BHe⁶⁺ at a bond length of 1: finding a lower bound with a short, complete proof

An electron moves around two fixed nuclei on the z axis: A, of charge 5, at z = −0.5, and B, of charge 2, at z = 0.5. The boron nucleus is A, not B. The electron's distances are a from A and b from B. E is the ground-state energy. In atomic units, without the constant Coulomb energy between A and B,
  H = −∇²/2 + V, with V = −5/a − 2/b.
A large variational calculation gives E ≈ −14.5183 (computed), and the continuum starts at 0. The task is to prove a lower bound without a basis set, and to find an upper bound.

Use the prolate spheroidal coordinates λ = a + b and μ = a − b, and let p = λ² − μ², so that λ ≥ 1, −1 ≤ μ ≤ 1 and V = 6μ/p − 14λ/p. The lowest state is unique and has no nodes, so it is a function of λ and μ. With Δ = ∇²,
  |∇λ|² = 4(λ² − 1)/p, |∇μ|² = 4(1 − μ²)/p, ∇λ·∇μ = 0, Δλ = 8λ/p, Δμ = −8μ/p.

The local energy of φ = exp(−S) is
  W = Hφ/φ = V + ΔS/2 − |∇S|²/2.
For any state ψ of this form, integration by parts gives ⟨ψ|H − W|ψ⟩ = ∫|∇ψ − ψ∇φ/φ|²/2 ≥ 0, so E ≥ inf W (Barta's inequality). Here S must be finite inside the region. It may have cusps, but no kink across a surface, which would add a delta function to W. To be checked by hand, the proof must be short, so allow at most 25 terms in the numerator of W minus a constant, as one fraction in λ and μ. Limits are for ε → 0⁺. Proved bounds are rounded outwards, the window comes from the printed bounds, and its percentage is rounded up.

A beam search adds simple terms to S one at a time, within that limit, with constants sized from the variational calculation. At each step it keeps up to three forms of S, judged by their gap to the computed E and the length of the numerator, and in all it tries about 140. The steps below retrace the start of the winning form, and show in hindsight that all but the last fall short of the final bound. Each new term is compared with others that are picked afterwards, from those that do clearly worse, or from the best few of those that are too long for the search.

Start with S = αλ + βμ, for which
  W = −2α²(λ² − 1)/p − 2β²(1 − μ²)/p + 2(2α − 7)λ/p + 2(3 − 2β)μ/p.
A search over simple configurations finds a few that bound inf W from above.
  At λ = 1 + ε, μ = −1 (at A), εW tends to C₁ = 2α + 2β − 10, which must not be negative.
  At λ = 1 + ε, μ = 1 (at B), εW tends to C₂ = 2α − 2β − 4, which must not be negative.
  At λ = 1/ε + 1, μ = 0 (far away, in the midplane), W tends to W₁ = −2α².
So inf W ≤ W₁ + 3C₁ + 3C₂ = −2α² + 12α − 42 = −24 − 2(α − 3)². Whatever the coefficients, that is at most −24.

Some candidates for a term γf, with all the coefficients optimized (computed):
  f | terms in the numerator | best γ | inf W
  ln(2 − μ) | 11 | 2.9 | −14.8
  μ⁴ | 10 | −0.25 | −16.2
Another candidate within the limit, 1/(2 − μ), does better at this step. But the winning form has f = ln(2 − μ), for which Δf = (8μ/(2 − μ) − 4(1 − μ²)/(2 − μ)²)/p, so that S = αλ + βμ + γ ln(2 − μ) and
  W = −2α²(λ² − 1)/p + 2(2α − 7)λ/p + 2(3 − 2β)μ/p + 4γμ/(p(2 − μ)) − 2γ(1 − μ²)/(p(2 − μ)²) − 2(1 − μ²)(β − γ/(2 − μ))²/p.
A search over simple configurations finds a few that bound inf W from above.
  At λ = 1, μ = ε − 1 (at A), εW tends to C₁ = 2α + 2β − 2γ/3 − 10, which must not be negative.
  At λ = 1 + ε, μ = 1 (at B), εW tends to C₂ = 2α − 2β + 2γ − 4, which must not be negative.
  At λ = 1.25, μ = −0.75 (0.25 from A), W is W₁ = −9α²/8 − 7β²/8 + 7βγ/11 − 14γ²/121 + 5α + 3β − 146γ/121 − 22.
  At λ = 1.25, μ = −1 (on the axis, 0.13 from A), W is W₂ = −2α² + 80α/9 + 64β/9 − 64γ/27 − 376/9.
So inf W ≤ 14W₁/15 + W₂/15 + 512C₁/1485 + 2C₂/35 = −71α²/60 − 49β²/60 + 98βγ/165 − 196γ²/1815 + 63026α/10395 + 1482β/385 − 5928γ/4235 − 280612/10395, which is concave. Whatever the coefficients, that is at most −14.69.

Some candidates for a term δf, with all the coefficients optimized (computed):
  f | terms in the numerator | best δ | inf W
  λμ² | 20 | 0.046 | −14.713
  ln(1 + λ) | 16 | −0.30 | −14.692
  1/(2 − μ) | 17 | −3.8 | −14.601
  ln(1 + λ² − μ²) | 39 | −0.031 | −14.712
The winning form has f = 1/(2 − μ), for which Δf = (8(1 − μ²)/(2 − μ)³ − 8μ/(2 − μ)²)/p, so that S = αλ + βμ + γ ln(2 − μ) + δ/(2 − μ).
The winning form has one more term, ln(1 + λ), which raises inf W to about −14.5270 (computed). But no short proof is found beyond this step, so stop here.
This step's optimum has α ≈ 2.55, β ≈ 2.42, γ ≈ −1.42 and δ ≈ −3.81. To leave room to round the coefficients, aim for E ≥ −14.61.

Round the coefficients to fractions one at a time, optimizing the rest again. Repeat with larger denominators, and keep the shortest proof found. With S = 2.55λ + 2.385μ − 1.57 ln(2 − μ) − 4/(2 − μ),
  p(V + 14.61) = 14.61λ² − 14λ + 6μ − 14.61μ²
  pΔS/2 = 10.2λ − 9.54μ − 6.28μ/(2 − μ) + 3.14(1 − μ²)/(2 − μ)² + 16μ/(2 − μ)² − 16(1 − μ²)/(2 − μ)³
  p|∇S|²/2 = 13.005(λ² − 1) + 2(1 − μ²)(2.385 + 1.57/(2 − μ) − 4/(2 − μ)²)²
The variables separate, as p(W + 14.61) = F + G with
  F = 13.005 − 3.8λ + 1.605λ²
  G = −3.54μ − 14.61μ² − 6.28μ/(2 − μ) + 3.14(1 − μ²)/(2 − μ)² + 16μ/(2 − μ)² − 16(1 − μ²)/(2 − μ)³ − 2(1 − μ²)(2.385 + 1.57/(2 − μ) − 4/(2 − μ)²)²
Numerically, F is lowest near λ = 1.18, at 10.7558, and G near μ = −1.00, at −10.7544. As p > 0, it is enough to prove F ≥ 10.755 and G ≥ −10.755.
Clearing the denominators of F,
  N = 200(F − 10.755) = 450 − 760λ + 321λ²
Put λ = 1 + w, with w ≥ 0. Then
  N = 11 − 118w + 321w²
    Its terms come closest to cancelling near w = 0.19, so try simple squares, including some that are small there, and choose among them by linear programming:
    = 2(2 − 11w)² + 3(1 − 5w)² + 4w²
Clearing the denominators of G,
  M = 20000(2 − μ)⁴(10.755 + G) = 39104 + 42784μ − 148132μ² − 166996μ³ + 197399μ⁴ + 147012μ⁵ − 64671μ⁶
Put μ = 1 − 2v, with 0 ≤ v ≤ 1. Then
  M = 46500 − 764324v + 4141316v² − 6394400v³ − 601696v⁴ + 7712448v⁵ − 4138944v⁶
    = 5100(1 − v²)(3 − 25v + 28v²)² + 6v(14 − 15v²)²(2 + 55v) + 20(1 − v)⁴(23 + 150v² + 3632v³) + 10(1 − v)(1 − v²)²(10 + 25v + 7286v²) + 40 + 14v + 66v² + 24v⁴ + 38v⁵ + 156v⁶ + 220v⁷
In the final forms, every term is a product of squares and of factors that are nonnegative in the allowed ranges, so W ≥ −14.61 everywhere, and E ≥ −14.61.

For an upper bound, try ψ = P exp(−S), with S = αλ and P a polynomial. With the parameters optimized (computed), a constant polynomial gives −9.6796. Add up to three more terms, one at a time, for as long as each closes at least 5% of the gap to the computed E and leaves the working short.
For the first of them, 10 candidates are tried. The best, and a few of those that do clearly worse, would give:
  λ²: −9.6807
  μ⁴: −10.2485
  μ: −12.1662
Keep μ.
The other nine are tried for the next term, and are listed in the same way:
  λ³: −12.1663
  λμ²: −13.8083
  μ²: −13.9078
  μ³: −12.3455
  λ: −12.1662
Keep μ².
The other eight are tried for the next term, and are listed in the same way:
  μ³: −14.4258
  μ⁴: −13.9464
  λ: −13.9078
Keep μ³.

Take S = 5λ/2 and P = 3 − 7μ + 14μ² − 10μ³. By the variational principle E ≤ ⟨WP² + |∇P|²/2⟩/⟨P²⟩, where ⟨X⟩ is the mean of X with weight exp(−2S). Here
  W = V + ΔS/2 − |∇S|²/2 = (25 − 8λ + 12μ − 25λ²)/(2p)
  P² = 9 − 42μ + 133μ² − 256μ³ + 336μ⁴ − 280μ⁵ + 100μ⁶
  |∇P|²/2 = 2(49 − 392μ + 1155μ² − 1288μ³ − 304μ⁴ + 1680μ⁵ − 900μ⁶)/p
The volume element is proportional to λ² − μ², with μ from −1 to 1 and λ from 1 to ∞. Every integrand is then a polynomial times exp(−kλ), and the integrals Aₙ of λⁿ exp(−kλ) obey Aₙ = A₀ + nAₙ₋₁/k.
With the exact means, ⟨P²⟩ ≈ 96.64629 and ⟨WP² + |∇P|²/2⟩ ≈ −1393.595, which proves E ≤ −14.4195.

Together, −14.61 ≤ E ≤ −14.4195, a window of 0.1905. The continuum starts at 0, so the state is bound, and the window is at most 1.4% of its binding energy.